The first light-hole miniband of a GaAs/AlGaAs superlattice with five layers in 27 nm

At zero in-plane momentum, a light hole's envelope u(z) has H = −(d/dz) p (d/dz) + V, with p = (38.1/m) meV nm² for a relative mass m. These model layers repeat without end:

layer | material | d (nm) | V (meV) | m
1 | Al0.3Ga0.7As | 3 | 150 | 0.12
2 | GaAs | 10 | 0 | 0.09
3 | Al0.1Ga0.9As | 3.5 | 50 | 0.1
4 | Al0.3Ga0.7As | 2.5 | 150 | 0.12
5 | GaAs | 8 | 0 | 0.09

Enclose miniband 1 for all Bloch vectors, in meV.

All bounds are rounded outwards (lower ones down, upper ones up). Widths, gaps and percentages come from the printed bounds.

A free (Neumann) cut lets u jump, so it can only lower the levels. A hard (Dirichlet) one forces u = 0, and can only raise them. Neither leaves any dependence on the Bloch vector. Cutting all five interfaces leaves boxes with levels V + p(jπ/d)², from j = 0 if free and j = 1 if hard. Here p ≈ 317.5, 423.3, 381, 317.5, 423.3 and pπ²/d² ≈ 348, 41.8, 307, 501, 65.3. Rounded outwards, the free levels start 0, 0 and the hard ones 42, 66.

Cutting through the middles of layers 1 and 4 leaves two wells.

between layers | lowest free levels ≥ | lowest hard levels ≤
1 and 4 | 16.98, 62.99 | 19.98, 76.68
4 and 1 | 23.74 | 35.62

Sorted, these put miniband 1 in [16.98, 19.98] and miniband 2 above 23.74, which proves a gap between them.

Each level is certified by a count. A layer's solution with end values u and w gives ⟨H − E⟩ = a(u² + w²) − 2buw, where q = √(|E − V|/p), a = pq cot qd and b = pq/sin qd (hyperbolic if E < V). Adding these forms gives an exact Schur complement, a cyclic matrix in which neighbouring interfaces couple by −b (the last by +b if u is antiperiodic). So the levels below E number Σ ⌊qd/π⌋, over layers with E > V, plus that matrix's negative pivots (Wittrick–Williams).

By Floquet theory the bottom of miniband 1 is the first periodic level. At E = 17.93, with p and q unrounded in the later columns:

layer | E − V | q | qd | a | b
1 | −132.07 | 0.6450 | 1.935 | 213.500 | 60.417
2 | 17.93 | 0.2058 | 2.058 | −46.160 | 98.596
3 | −32.07 | 0.2901 | 1.015 | 143.929 | 92.179
4 | −132.07 | 0.6450 | 1.612 | 221.733 | 85.050
5 | 17.93 | 0.2058 | 1.646 | −6.601 | 87.372

From the interface before layer 1, the diagonal is 206.899, 167.340, 97.769, 365.662, 215.132 and the corner entry −87.372. These rounded entries have pivots 207, 150, 32.8, 107, 1.6, of the same signs as the exact ones, so the count is 0 + 0 = 0 and the bottom is above 17.93.

The top of miniband 1 is the first antiperiodic level. At E = 18.38:

layer | E − V | q | qd | a | b
1 | −131.62 | 0.6439 | 1.932 | 213.195 | 60.522
2 | 18.38 | 0.2084 | 2.084 | −49.675 | 101.235
3 | −31.62 | 0.2881 | 1.008 | 143.467 | 92.388
4 | −131.62 | 0.6439 | 1.610 | 221.453 | 85.158
5 | 18.38 | 0.2084 | 1.667 | −8.508 | 88.619

From the interface before layer 1, the diagonal is 204.687, 163.520, 93.792, 364.920, 212.945 and the corner entry 88.619. These rounded entries have pivots 205, 146, 23.4, 0.40, −287, of the same signs as the exact ones, so the count is 0 + 1 = 1 and the top is below 18.38.

Bisecting on the same count gives the levels for each choice of cut:

cut at | bottom ≥ | top ≤ | excess over the last row's width | time
every interface | 0 | 42 | 9359% | –
every barrier | 16.98 | 19.98 | 576% | 87 ms
middle of layer 1 only | 17.15 | 19.60 | 452% | 36 ms on average
middle of layer 2 only | 16.0 | 28.8 | 2783% | –
middle of layer 3 only | 14.21 | 21.78 | 1605% | –
middle of layer 4 only | 17.901 | 18.519 | 39% | –
middle of layer 5 only | 17.896 | 18.422 | 18% | –
no cut | 17.934 | 18.378 | – | 30 ms

The free cut in layer 1 loses about 0.78 at the bottom. Adding γu² just after it and subtracting γu² just before it changes nothing in the uncut crystal, but makes the bound 17.677 at γ = 53, 17.930 at γ = 110 and −18.693 at γ = 210 meV nm. These γ are chosen from the uncut crystal's edge state, as about half, once and twice its p(du/dz)/u ≈ 106 there.

With no cut, the bottom is also at most 17.935 and the top at least 18.377, so the width lies in [0.442, 0.444]. Miniband 2 starts in [28.774, 28.775], so the gap above lies in [10.396, 10.398].